Bound states of a waveguide link with two leads

· · · · A · ·
· B · · C · ↑
· D · · E F G
H I J K L · ↓
· · M · · · ·
· · N · · · ·

A to N are unit squares. Each arrow continues its row or column to infinity. With hard walls, bound the eigenvalues λₙ of −∇² below the continuum.

Bounds are rounded outwards (lower ones down, upper ones up). Gaps and binding energies come from the printed numbers.

The leads are 1 wide, so the continuum's edge is π² = 9.869604. Hersch's method gives each shared border its own number p, and adds p∫ψ² over that border to the energy on one side and −p∫ψ² on the other, which changes nothing in total. Each piece then separates into intervals with these Robin coefficients at their ends (∞ at walls), and λ₁ is at least the lowest piece's level. The table gives each interval's two coefficients and its ground state, with rounded constants and coordinates measured within the piece, and adds up the exact levels, each rounded down.

piece | x ends: ground state | y ends: ground state | level ≥
A | (∞, ∞): sin(πx) | (−2, ∞): sinh(1.92(1−y)) | 9.86 − 3.67 = 6.19
B | (∞, ∞): sin(πx) | (−2, ∞): sinh(1.92(1−y)) | 9.86 − 3.67 = 6.19
C | (∞, ∞): sin(πx) | (−1.9, 2): sinh(1.90(1−y) + 1.8) | 9.86 − 3.61 = 6.25
D | (∞, ∞): sin(πx) | (−1.9, 2): sinh(1.90(1−y) + 1.8) | 9.86 − 3.61 = 6.25
E | (∞, 1.7): sin(2.22x) | (0.1, 1.9): sin(1.12(1−y) + 0.53) | 4.94 + 1.26 = 6.20
F | (−1.7, −0.5): cosh(1.85(1−x) − 0.28) | (∞, ∞): sin(πy) | −3.44 + 9.86 = 6.42
G | (0.5, ∞): sin(1.84(1−x)) | (1.9, 1.9): cos(1.69y − 0.84) | 3.37 + 2.85 = 6.22
H | (∞, −2): sinh(1.92x) | (∞, ∞): sin(πy) | −3.67 + 9.86 = 6.19
I | (2, 0): cos(1.08(1−x)) | (∞, 1.9): sin(2.27y) | 1.15 + 5.14 = 6.29
J | (0, 1.7): cos(1.03x) | (1.9, ∞): sin(2.27(1−y)) | 1.05 + 5.14 = 6.19
K | (−1.7, −0.9): cosh(1.92(1−x) − 0.51) | (∞, ∞): sin(πy) | −3.68 + 9.86 = 6.18
L | (0.9, ∞): sin(1.99(1−x)) | (∞, −0.1): sin(1.50y) | 3.97 + 2.26 = 6.23
M | (∞, ∞): sin(πx) | (2, −1.9): sinh(1.90y + 1.8) | 9.86 − 3.61 = 6.25
N | (∞, ∞): sin(πx) | (∞, −2): sinh(1.92y) | 9.86 − 3.67 = 6.19

The leads at G, with p = −1.9, have π² − 1.9² ≥ 6.25. So λ₁ ≥ 6.18.

Cutting off a lead 1.5 widths down with a Robin wall of coefficient κ leaves a tail that costs at least its threshold minus κ². So λₙ is at least the smaller of that and the cut region's n-th level, which finite elements bound by Lehmann–Goerisch. The same functions, with tails that decay at the rate κ, give upper bounds. Binding is the edge minus the upper bound.

n | κ | lower | upper | binding/edge | gap/binding
1 | 1.622 | 7.23518 | 7.23557 | 26.7% | 0.015%
2 | 1.538 | 7.50080 | 7.50143 | 24.0% | 0.027%
3 | 1.292 | 8.19893 | 8.19931 | 16.9% | 0.023%
4 | 0.813 | 9.20814 | 9.20839 | 6.70% | 0.038%

Neumann cuts at the arrows' tails leave level 5 at or above 10.60, so exactly four levels lie below the edge. The maps give the trial probabilities in percent (uncertified), with the sign of ψ, or ± where both signs matter.

n = 1, with under 1% in the leads:
 ·  ·  ·  · <1  ·  ·
 · <1  ·  · <1  ·  ·
 ·  7  ·  ·  3  1  1
 3 34 37  5  2  ·  ·
 ·  ·  7  ·  ·  ·  ·
 ·  · <1  ·  ·  ·  ·

n = 2, with 5% in the leads:
  ·   ·   ·   ·  <1   ·   ·
  ·  <1   ·   ·  +5   ·   ·
  ·  −1   ·   · +36 +18 +17
 <1  −3  −2  +1 +11   ·   ·
  ·   ·  −1   ·   ·   ·   ·
  ·   ·  <1   ·   ·   ·   ·

n = 3, with 19% in the leads:
  ·   ·   ·   ·  <1   ·   ·
  ·  <1   ·   ·  −3   ·   ·
  ·  <1   ·   · −16  ±7 +43
 <1  +1  <1  −2  −9   ·   ·
  ·   ·  <1   ·   ·   ·   ·
  ·   ·  <1   ·   ·   ·   ·

n = 4, with under 1% in the leads:
  ·   ·   ·   ·  <1   ·   ·
  ·  +1   ·   ·  +1   ·   ·
  · +14   ·   ·  +2  +1  <1
 +7 +26 −23 −11  −1   ·   ·
  ·   · −12   ·   ·   ·   ·
  ·   ·  −1   ·   ·   ·   ·